A one-dimensional mixture of three Bose gases with contact repulsion

Spinless particles fill an infinite line, with ħ = 1, total density 1 and pair potentials λc δ(x − x′). We bound the ground-state energy per particle, E, at λ = 0.02, 0.2, 1 and 5.

Species | Density | Mass | c with A | c with B | c with C
A (boson) | 0.4 | 1 | 2 | 1 | 0
B (boson) | 0.1 | 1 | 1 | 5 | 1
C (boson) | 0.5 | 5 | 0 | 1 | 6

Bounds on E and e(γ) are rounded outwards (lower ones down, upper ones up). Gaps come from the printed numbers.

A Lieb–Liniger gas of density n, inverse mass μ and coupling g has the energy density μn³e(γ)/2, with γ = g/(μn). Here e rises from γ at weak coupling to π²/3, and is enclosed from its integral equation, at the unrounded γ. The lowest state of any symmetry is bosonic, so this is a lower bound for any set of species that share μ and g. Split H into such pieces, where the μ's of those that hold a species add to at most its 1/mass, and the g's of those that hold a pair to at most its λc. The pieces' energies add to a lower bound.

λ | Piece | n | μ | g | γ | e(γ) ≥ | Energy
0.02 | AB | 0.5 | 0.5 | 0.02 | 0.0800 | 0.070811 | 0.0022128
0.02 | BC | 0.6 | 0.04 | 0.02 | 0.833 | 0.55472 | 0.0023964
0.02 | A | 0.4 | 0.5 | 0.02 | 0.100 | 0.087226 | 0.0013956
0.02 | B | 0.1 | 0.46 | 0.06 | 1.30 | 0.77975 | 0.0001793
0.02 | C | 0.5 | 0.16 | 0.1 | 1.25 | 0.75579 | 0.0075579
So E ≥ 0.013742.
0.2 | AB | 0.5 | 0.54 | 0.2 | 0.741 | 0.5051 | 0.01705
0.2 | BC | 0.6 | 0.055 | 0.2 | 6.06 | 1.926 | 0.01144
0.2 | A | 0.4 | 0.46 | 0.2 | 1.09 | 0.6809 | 0.01002
0.2 | B | 0.1 | 0.405 | 0.6 | 14.8 | 2.564 | 0.00052
0.2 | C | 0.5 | 0.145 | 1 | 13.8 | 2.522 | 0.02286
So E ≥ 0.0618.
1 | AB | 0.5 | 0.61 | 1 | 3.28 | 1.422 | 0.05421
1 | BC | 0.6 | 0.13 | 1 | 12.8 | 2.477 | 0.03478
1 | A | 0.4 | 0.39 | 1 | 6.41 | 1.972 | 0.02461
1 | B | 0.1 | 0.26 | 3 | 115 | 3.178 | 0.00041
1 | C | 0.5 | 0.07 | 5 | 143 | 3.199 | 0.01400
So E ≥ 0.1280.
5 | AB | 0.5 | 0.8 | 5 | 12.5 | 2.461 | 0.12305
5 | BC | 0.6 | 0.2 | 5 | 41.7 | 2.996 | 0.06471
5 | A | 0.4 | 0.2 | 5 | 62.5 | 3.089 | 0.01977
So E ≥ 0.2075. Unused coupling: BB 15, CC 25.

From above, a group of species shares one Lieb–Liniger wavefunction, with μ averaged over its particles and g over its pairs. Groups that overlap are independent, and add the mean field λc n n′ for each two of their species. Separate domains divide the line; n is then the density inside one, and its energy is weighted by its share.

λ | Group | Domain (share) | n | μ | g | γ | e(γ) ≤ | Energy
0.02 | A | 1 (1) | 0.4 | 1 | 0.04 | 0.100 | 0.08724 | 0.0027917
0.02 | B | 1 (1) | 0.1 | 1 | 0.1 | 1.00 | 0.6393 | 0.0003197
0.02 | C | 1 (1) | 0.5 | 0.2 | 0.12 | 1.20 | 0.7334 | 0.0091675
Mean field adds 0.0018000, so E ≤ 0.014079.
0.2 | A | 1 (1) | 0.4 | 1 | 0.4 | 1.00 | 0.6393 | 0.02046
0.2 | B | 1 (1) | 0.1 | 1 | 1 | 10.0 | 2.311 | 0.00116
0.2 | C | 1 (1) | 0.5 | 0.2 | 1.2 | 12.0 | 2.435 | 0.03044
Mean field adds 0.01800, so E ≤ 0.0701.
1 | A | 1 (0.81) | 40/81 | 1 | 2 | 4.05 | 1.595 | 0.07779
1 | C | 1 (0.81) | 50/81 | 0.2 | 6 | 48.6 | 3.036 | 0.05784
1 | B | 2 (0.19) | 10/19 | 1 | 5 | 9.50 | 2.275 | 0.03151
So E ≤ 0.1672.
5 | A | 1 (0.81) | 40/81 | 1 | 10 | 20.3 | 2.7302 | 0.13316
5 | C | 1 (0.81) | 50/81 | 0.2 | 30 | 243 | 3.2364 | 0.06166
5 | B | 2 (0.19) | 10/19 | 1 | 25 | 47.5 | 3.0300 | 0.04197
So E ≤ 0.2368.

Method | λ = 0.02 | λ = 0.2 | λ = 1 | λ = 5
E ≥, pieces of one species (0.02 s per λ) | 0.012277 | 0.0520 | 0.0966 | 0.1325
E ≥, pieces of up to two species (0.05 s) | 0.013742 | 0.0618 | 0.1280 | 0.2075
E ≥, pieces of up to three species (0.04 s) | 0.013742 | 0.0618 | 0.1280 | 0.2075
E ≤, all independent | 0.014079 | 0.0701 | 0.1867 | 0.5826
E ≤, one group | 0.018317 | 0.1421 | 0.4368 | 0.7933
E ≤, all apart | 0.031337 | 0.1833 | 0.4311 | 0.6858
E ≤, best grouping | 0.014079 | 0.0701 | 0.1672 | 0.2368
best gap/upper bound | 2.4% | 12% | 23% | 12%